Rotating before bounding: a compass model on a trigonal bipyramid

Each site has a spin ½ with Pauli matrices X, Y, Z, and a string is a product of these. Enclose the lowest eigenvalue E₀ of
  H = X₁X₂ + Z₁Z₃ + X₁X₄ + Y₁Y₅ + Y₂Y₃ + Z₂Z₄ + X₂X₅ + Y₃Y₄ + X₃X₅

Bounds, including intermediate ones, are rounded outwards (lower ones down, upper ones up). Percentages come from the rounded numbers as printed.

A sum Σ aP of mutually anticommuting strings squares to Σ a², so it is at least −√(Σ a²). Splitting the terms into such groups,
  Z₁Z₃ + Y₂Y₃ + X₃X₅ ≥ −√(1 + 1 + 1) = −√3
  X₁X₄ + Z₂Z₄ + Y₃Y₄ ≥ −√(1 + 1 + 1) = −√3
  X₂X₅ + Y₁Y₅ ≥ −√(1 + 1) = −√2
  X₁X₂ ≥ −1
and E₀ ≥ −1 − √2 − 2√3 ≥ −5.8784.

A unitary U = exp(iθG/2) keeps the spectrum but changes this bound, so G and θ can be chosen to improve it. A string P that anticommutes with G becomes U†PU = cP + i·sPG, where c = cos θ and s = sin θ. G = Y₁X₃Z₅ with c = 0.6, s = −0.8 sends
  X₁X₂ → 0.6X₁X₂ + 0.8Z₁X₂X₃Z₅, X₁X₄ → 0.6X₁X₄ + 0.8Z₁X₃X₄Z₅, Y₁Y₅ → 0.6Y₁Y₅ + 0.8X₃X₅, Y₂Y₃ → 0.6Y₂Y₃ − 0.8Y₁Y₂Z₃Z₅, X₂X₅ → 0.6X₂X₅ − 0.8Y₁X₂X₃Y₅, Y₃Y₄ → 0.6Y₃Y₄ − 0.8Y₁Z₃Y₄Z₅, X₃X₅ → 0.6X₃X₅ − 0.8Y₁Y₅
and gives H′ = 0.6X₁X₂ + 0.8Z₁X₂X₃Z₅ + Z₁Z₃ + 0.6X₁X₄ + 0.8Z₁X₃X₄Z₅ − 0.2Y₁Y₅ + 1.4X₃X₅ + 0.6Y₂Y₃ − 0.8Y₁Y₂Z₃Z₅ + Z₂Z₄ + 0.6X₂X₅ − 0.8Y₁X₂X₃Y₅ + 0.6Y₃Y₄ − 0.8Y₁Z₃Y₄Z₅.
G = Z₁X₂Z₃Y₄Z₅ with c = 0.6, s = 0.8 sends
  0.6X₁X₂ → 0.36X₁X₂ + 0.48Y₁Z₃Y₄Z₅, 0.8Z₁X₂X₃Z₅ → 0.48Z₁X₂X₃Z₅ + 0.64Y₃Y₄, 0.6X₂X₅ → 0.36X₂X₅ + 0.48Z₁Z₃Y₄Y₅, −0.8Y₁X₂X₃Y₅ → −0.48Y₁X₂X₃Y₅ + 0.64X₁Y₃Y₄X₅, 0.6Y₃Y₄ → 0.36Y₃Y₄ − 0.48Z₁X₂X₃Z₅, −0.8Y₁Z₃Y₄Z₅ → −0.48Y₁Z₃Y₄Z₅ + 0.64X₁X₂
and gives H″ = X₁X₂ + Y₃Y₄ + Z₁Z₃ + 0.6X₁X₄ + 0.8Z₁X₃X₄Z₅ − 0.2Y₁Y₅ + 1.4X₃X₅ + 0.6Y₂Y₃ − 0.8Y₁Y₂Z₃Z₅ + Z₂Z₄ + 0.36X₂X₅ + 0.48Z₁Z₃Y₄Y₅ − 0.48Y₁X₂X₃Y₅ + 0.64X₁Y₃Y₄X₅.

Grouping again,
  X₁X₂ + 0.6Y₂Y₃ + Z₂Z₄ + 0.8Z₁X₃X₄Z₅ + 0.48Z₁Z₃Y₄Y₅ ≥ −1.798
  Z₁Z₃ + Y₃Y₄ + 1.4X₃X₅ ≥ −1.99
  0.6X₁X₄ + 0.64X₁Y₃Y₄X₅ − 0.8Y₁Y₂Z₃Z₅ − 0.48Y₁X₂X₃Y₅ ≥ −1.281
  0.36X₂X₅ − 0.2Y₁Y₅ ≥ −0.412
so E₀ ≥ −5.481.

For an upper bound, use the original H and start from the uniform mixture with X₁X₂ = X₁X₄ = X₂X₅ = X₃X₅ = −1. Apply U in turn for
  G = Z₃Y₄X₅, c₁ = 15/17, s₁ = −8/17
  G = X₁Z₂Y₄, c₂ = 12/13, s₂ = 5/13
  G = Z₁Y₃X₅, c₃ = 24/25, s₃ = 7/25
  G = Y₁X₂Z₅, c₄ = 40/41, s₄ = −9/41
Only products of the fixed strings have nonzero means in the starting state, so ⟨X₁X₂⟩ = −c₂c₃c₄ = −2304/2665, ⟨Z₁Z₃⟩ = −c₁s₃c₄ = −168/697, ⟨X₁X₄⟩ = −c₁c₂c₃c₄ = −6912/9061, ⟨Y₁Y₅⟩ = c₂s₄ = −108/533, ⟨Y₂Y₃⟩ = s₁s₂c₄ = −1600/9061, ⟨Z₂Z₄⟩ = −c₁s₂c₄ = −3000/9061, ⟨X₂X₅⟩ = −c₂c₄ = −480/533, ⟨Y₃Y₄⟩ = s₁ = −8/17, ⟨X₃X₅⟩ = −c₁c₃c₄ = −576/697. This gives ⟨H⟩ = −2304/2665 − 168/697 − 6912/9061 − 108/533 − 1600/9061 − 3000/9061 − 480/533 − 8/17 − 576/697 ≤ −4.7762.

Hence −5.481 ≤ E₀ ≤ −4.7762, a gap of 15% of the trial energy's depth below the spectrum's mean (at 0). Numerically (uncertified) E₀ ≈ −4.9748, so the lower bound has 72% of the slack.